An electron and a repulsive charge in a disc with a magnetic field and a Robin wall: local-energy bounds

In effective atomic units, H = ½(−i∇ + A)² + 1/r acts in the 2D continuum region r < 1.5, with ∂ψ/∂r = −0.25ψ at r = 1.5. The vector potential A_φ = r describes a uniform field B = 2. States go as e^(imφ). Bound E, the lowest level with m = −1, from both sides. Levels are counted within that sector.

Bounds, including intermediate ones, are rounded outwards (lower ones down, upper ones up). Gaps and shortfalls come from the printed numbers.

Here ½(m/r + A_φ)² = 0.5/r² − 1 + ½r². Since 1/r − 1 + ½r² ≥ 0.5, and the lowest level without it is at least 0.9748, E ≥ 1.474.

Put r = 1.5x and write the radial function as r f(x). On 0 < x < 1,
  Hf = [−16x f″ − 48f′ + (48 − 72x + 81x³)f]/(72x).
The boundary condition is f′(1) = −(11/8)f(1). If f > 0 inside, E lies between the extremes of the local energy e = Hf/f (Barta). For e to stay finite, f needs f′(0) = f(0) (the cusp).

Degree 2 allows:
  f = 9 + 9x − 10x²,
  f′ = 9 − 20x,
  f″ = −20,
  72x·Hf = 1064x − 1128x² + 1449x³ + 729x⁴ − 810x⁵,
  e = (1064 − 1128x + 1449x² + 729x³ − 810x⁴)/(648 + 648x − 720x²).
Expand both polynomials in x^j(1 − x)^(4 − j):
j | numerator | denominator | ratio
0 | 1064 | 648 | 1.64
1 | 3128 | 3240 | 0.97
2 | 4449 | 5112 | 0.87
3 | 4499 | 3096 | 1.45
4 | 1304 | 576 | 2.26
The denominators are positive, so f has no other zero and e is a weighted mean of the ratios. Rows 2 and 4, rounded outwards, prove 0.87 ≤ E ≤ 2.27.

Degree 5 does better:
  f = 11 + 11x − 12x² − 13x³ + 14x⁴ − 3x⁵,
  f′ = 11 − 24x − 39x² + 56x³ − 15x⁴,
  f″ = −24 − 78x + 168x² − 60x³,
  72x·Hf = 1272x + 1752x² − 4245x³ + 4179x⁴ − 2124x⁵ − 837x⁶ + 1134x⁷ − 243x⁸,
  e = (424 + 584x − 1415x² + 1393x³ − 708x⁴ − 279x⁵ + 378x⁶ − 81x⁷)/(264 + 264x − 288x² − 312x³ + 336x⁴ − 72x⁵).
Expand both polynomials in x^j(1 − x)^(7 − j):
j | numerator | denominator | ratio
0 | 424 | 264 | 1.606
1 | 3552 | 2112 | 1.682
2 | 10993 | 6840 | 1.607
3 | 17918 | 11448 | 1.565
4 | 17234 | 10728 | 1.606
5 | 9469 | 5688 | 1.665
6 | 2665 | 1608 | 1.657
7 | 296 | 192 | 1.542
Rows 7 and 1, rounded outwards, prove 1.541 ≤ E ≤ 1.682. Subdivision sharpens that to 1.541 ≤ E ≤ 1.636, with e least at x = 1.

The next level in the sector is Δ ≈ 5.84 higher. Polynomials fitted to flatten e about a numerical solution's energy, checked exactly, give:
degree | lower | upper | gap/Δ | seconds
4 | 1.50 | 1.68 | 0.031 | 0.006
6 | 1.6067 | 1.6151 | 0.0014 | 0.01
8 | 1.61080 | 1.61105 | 4.3e-5 | 0.01
10 | 1.6109241 | 1.6109291 | 8.6e-7 | 0.1

At E ≈ 1.611 the eigenfunction's series begins 1 + x − 1.09x² − 1.00x³ + 0.621x⁴ + 0.534x⁵, and f/11 begins 1 + x − 1.09x² − 1.18x³ + 1.27x⁴ − 0.273x⁵. The printed f of degree 5 has ⟨r⟩ ≈ 1.129, against 1.130 for the eigenfunction (both uncertified). Its bounds are 0.016 Δ apart, while its mean energy is only 3.3e-6 Δ above E (from unrounded values). The comparison bound falls short of the best upper bound by 0.023 Δ (potential's minimum).

Local-energy bounds on the lowest level at five values of m:
m | lower | upper
1 | 3.6109 | 3.6110
0 | 1.9612 | 1.9613
−1 | 1.6109 | 1.6110
−2 | 1.9660 | 1.9661
−3 | 2.8668 | 2.8669
So E lies below every level of m = 1, 0, −2 and −3.